Bottom of the lowest band, from local energies, in a base-centred orthorhombic lattice with space group Cmmm

A particle in the infinite continuum has H = −∇² + V, where

V = −1.5 C₁ + 1.5 C₂
C₁ = cos z
C₂ = cos x cos y cos z

The coordinates are the phases bᵢ·r of the conventional cell's reciprocal basis, so ∇² = ∂x² + 1.5∂y² + 0.5∂z², with energies in units of ħ²b₁²/2m. Reciprocal vectors G = (h, j, l) have integer entries with h + j even, and |G|² = h² + 1.5j² + 0.5l². Bound the least energy E₀, which is measured from V's mean.

Bounds are rounded outwards (lower ones down, upper ones up). Percentages come from the printed numbers.

Term by term, V ≥ v = −(1.5×1 + 1.5×1) = −3. To improve on E₀ ≥ −3, write H = (∇ + ∇S)†·(∇ + ∇S) + ε, with S real and periodic. Here ε = V + ∇²S − |∇S|² is the local energy of exp(−S). The first term is nonnegative and annihilates exp(−S), so min ε ≤ E₀ ≤ max ε (Barta).

Build S from C₁ and C₂. Each symmetrized wave C below has −∇²C = tC, so its coefficient in ∇Cᵢ·∇Cⱼ is that in CᵢCⱼ times (tᵢ + tⱼ − t)/2.

wave | t | size at most
C₁ | 0.5 | 1
C₂ | 3 | 1
C₃ = cos 2z | 2 | 1
C₄ = cos x cos y | 2.5 | 1
C₅ = cos 2x | 4 | 1
C₆ = cos x cos y cos 2z | 4.5 | 1
C₇ = cos 2x cos 2z | 6 | 1
C₈ = cos 2y | 6 | 1
C₉ = cos 2y cos 2z | 8 | 1
C₁₀ = cos 2x cos 2y | 10 | 1
C₁₁ = cos 2x cos 2y cos 2z | 12 | 1

C₁² = 1/2 + (1/2) C₃, so |∇C₁|² = 1/4 − (1/4) C₃
C₁C₂ = (1/2) C₄ + (1/2) C₆, so ∇C₁·∇C₂ = (1/4) C₄ − (1/4) C₆
C₂² = 1/8 + (1/8) C₃ + (1/8) C₅ + (1/8) C₇ + (1/8) C₈ + (1/8) C₉ + (1/8) C₁₀ + (1/8) C₁₁, so |∇C₂|² = 3/8 + (1/4) C₃ + (1/8) C₅ − (1/8) C₉ − (1/4) C₁₀ − (3/8) C₁₁

For S = s₁C₁ + s₂C₂, ε has mean −0.25 s₁² − 0.375 s₂², and its terms include C₁ times −1.5 − 0.5 s₁ and C₂ times 1.5 − 3 s₂.

The coefficients −3 and 0.5 would make ∇²S cancel V. Tuned for a term-by-term estimate, S = −0.027 C₁ + 0.5 C₂ gives
ε = −0.09393225 − 1.4865 C₁ − 0.06231775 C₃ + 0.00675 C₄ − 0.03125 C₅ − 0.00675 C₆ + 0.03125 C₉ + 0.0625 C₁₀ + 0.09375 C₁₁.
The waves add up to at most 1.782 in size, so E₀ ≥ −1.88.

Tuned for the true minimum, S = −0.96 C₁ + 0.45 C₂ gives
ε = −0.3063375 − 1.02 C₁ + 0.15 C₂ + 0.179775 C₃ + 0.216 C₄ − 0.0253125 C₅ − 0.216 C₆ + 0.0253125 C₉ + 0.050625 C₁₀ + 0.0759375 C₁₁.
At (0, π/2, 0), ε ≈ −1.32, and subdivision proves −1.35 ≤ ε ≤ 1.2 everywhere.

Since min ε is concave in S, it can be maximized numerically, and then proved by subdivision. The listed waves join S in order of their terms' sizes in the last ε above. The shortfall is measured from the upper end of −1.07022 ≤ E₀ ≤ −1.07021, which Ritz's method and a Schur complement give in 728 fully symmetric functions (the ground state is positive, so it has that symmetry).

waves in S | rounded coefficients of C₁, C₂ | E₀ ≥ | relative shortfall | time
C₁ and C₂ | −0.97, 0.45 | −1.341 | 25% | 31 ms
+ C₄, C₆ | −1.3, 0.54 | −1.246 | 16% | 0.1 s
+ C₃, C₁₀, C₁₁ | −1.5, 0.33 | −1.132 | 5.8% | 0.9 s
+ C₅, C₇, C₈, C₉ | −1.5, 0.35 | −1.102 | 3.0% | 2.2 s
+ 11 more from the previous row's ε | −1.6, 0.36 | −1.0771 | 0.64% | 0.7 s

Add one wave to C₁ and C₂ and optimize again, for six of the nine others. C₄ with a rounded coefficient of 0.13 gives E₀ ≥ −1.269 (removing 27% of the shortfall), C₅ with −0.012 gives −1.294 (17%), C₆ with −0.097 gives −1.246 (35%) and C₁₁ with 0.016 gives −1.245 (35%). C₃ and C₁₀ each remove little or nothing.

Second-order perturbation theory gives −1.5²×(1/2)/0.5 − 1.5²×(1/8)/3 ≈ −2.344, which is provably too low, by about 119% of |E₀|.